Seven particles with springs and a Gaussian core in two dimensions: the lowest level of each permutation symmetry

Seven particles of equal mass move in the two-dimensional continuum at zero total momentum, with H = Σpᵢ²/2m + Σv(rᵢⱼ) over 21 pairs and v(r) = r² + 2 exp(−(r/0.5)²). Units are ħ = m = 1. Functions of their positions are sorted by Young diagrams, from the symmetric [7] to the antisymmetric [1,1,1,1,1,1,1]. Bound the bottom E of the spectrum for each diagram. Which orderings follow?

Bounds and ranges are rounded outwards (lower ends down, upper ends up). Gaps come from the printed numbers.

Pairs. At zero total momentum H is the sum over pairs of ap² + v with a = 2/7 (Hall–Post), so an even pair is above that operator's lowest even level, and an odd pair above its lowest odd one. These are at least 1.592 and 2.315. On average, even pairs outnumber odd ones by the diagram's content, Σ(column − row).
Stars. H is also half the sum, over each choice of a central particle, of the others moving independently around it in ap² + v with a = 1/6 (Lévy-Leblond). They must fill its levels as if each column of the diagram were one kind of fermion. Let Fₙ be the sum of the lowest n states; labels such as 1p count the levels within a partial wave. A column of length n then contributes [(7 − n)Fₙ + nFₙ₋₁]/2. The lowest states are at or above 1.407 (1s), 1.872 (1p ×2), 2.546 (1d ×2) and 2.884 (2s).
diagram | content | even, odd pairs | pairs: E ≥
[7] | 21 | 21, 0 | 33.43
[6,1] | 14 | 17.5, 3.5 | 35.96
[5,2] | 9 | 15, 6 | 37.77
[5,1,1] | 7 | 14, 7 | 38.49
[4,3] | 6 | 13.5, 7.5 | 38.85
[4,2,1] | 3 | 12, 9 | 39.93
[4,1,1,1] | 0 | 10.5, 10.5 | 41.02
[3,3,1] | 1 | 11, 10 | 40.66
[3,2,2] | −1 | 10, 11 | 41.38
[3,2,1,1] | −3 | 9, 12 | 42.10
[3,1,1,1,1] | −7 | 7, 14 | 43.55
[2,2,2,1] | −6 | 7.5, 13.5 | 43.19
[2,2,1,1,1] | −9 | 6, 15 | 44.27
[2,1,1,1,1,1] | −14 | 3.5, 17.5 | 46.08
[1,1,1,1,1,1,1] | −21 | 0, 21 | 48.61
Stars beat pairs for none of these; for [1,1,1,1,1,1,1] they give 3.5 F₆ ≥ 45.94.

Upper bounds come from one determinant for each column, a product that has exactly that symmetry because the columns fill nested sets of oscillator orbitals, the lowest being exp(−r²/2s), filled in the order x, y, xx, xy, …. With Q quanta, their internal kinetic energy is (Q + 6)/2s, and their potential energy is a sum of Talmi integrals Iₖ, the means of v in the densities r²ᵏ exp(−r²/2s). As v is convex in r², any tangent α + λr² lies below it, and that solvable problem bounds E from the same side (envelope theory). The gap to the best lower bound is relative to the trial state's kinetic energy.
diagram | Q | ⟨V⟩ | s | E ≤ | envelope: E ≥ | gap
[7] | 0 | 21I₀ | 0.377 | 34.25 | 25.81 | 10%
[6,1] | 1 | (35/2)I₀ + (7/2)I₁ | 0.354 | 36.85 | 28.70 | 9.0%
[5,2] | 2 | (59/4)I₀ + (11/2)I₁ + (3/4)I₂ | 0.338 | 39.56 | 31.79 | 15%
[5,1,1] | 2 | 14I₀ + 7I₁ | 0.337 | 39.35 | 31.79 | 7.2%
[4,3] | 3 | (51/4)I₀ + 6I₁ + (9/4)I₂ | 0.325 | 42.43 | 35.04 | 26%
[4,2,1] | 3 | (23/2)I₀ + (17/2)I₁ + I₂ | 0.325 | 42.07 | 35.04 | 15%
[4,1,1,1] | 4 | (81/8)I₀ + 10I₁ − (11/8)I₂ + (9/4)I₃ | 0.317 | 45.26 | 38.41 | 27%
[3,3,1] | 4 | (39/4)I₀ + (17/2)I₁ + (11/4)I₂ | 0.315 | 44.97 | 38.41 | 27%
[3,2,2] | 4 | 9I₀ + 10I₁ + 2I₂ | 0.315 | 44.75 | 38.41 | 21%
[3,2,1,1] | 5 | (131/16)I₀ + (181/16)I₁ − (27/16)I₂ + (51/16)I₃ | 0.309 | 48.15 | 41.88 | 34%
[3,1,1,1,1] | 6 | (25/4)I₀ + (107/8)I₁ − (7/2)I₂ + (39/8)I₃ | 0.303 | 51.09 | 45.42 | 29%
[2,2,2,1] | 6 | 6I₀ + (99/8)I₁ − (3/4)I₂ + (27/8)I₃ | 0.302 | 50.89 | 45.42 | 28%
[2,2,1,1,1] | 7 | (79/16)I₀ + (221/16)I₁ − (63/16)I₂ + (99/16)I₃ | 0.298 | 54.16 | 49.01 | 24%
[2,1,1,1,1,1] | 8 | 3I₀ + 17I₁ − 8I₂ + 9I₃ | 0.294 | 57.16 | 52.65 | 19%
[1,1,1,1,1,1,1] | 11 | (173/8)I₁ − (39/2)I₂ + (207/8)I₃ − (53/4)I₄ + (25/4)I₅ | 0.286 | 67.05 | 63.70 | 11%

What follows. The bounds order 82 of the 105 pairs of diagrams, through chains of these steps: [7] is below [6,1]; [6,1] is below [5,2], [5,1,1] and [4,3]; [5,2] and [5,1,1] are below [4,2,1], [4,1,1,1], [3,3,1] and [3,2,2]; [4,3], [4,1,1,1], [3,3,1] and [3,2,2] are below [3,1,1,1,1], [2,2,2,1] and [2,2,1,1,1]; [4,2,1] is below [3,2,1,1], [3,1,1,1,1] and [2,2,2,1]; [3,2,1,1] is below [2,2,1,1,1] and [2,1,1,1,1,1]; and more. The step from [7] to [6,1] costs between 1.7 and 3.5.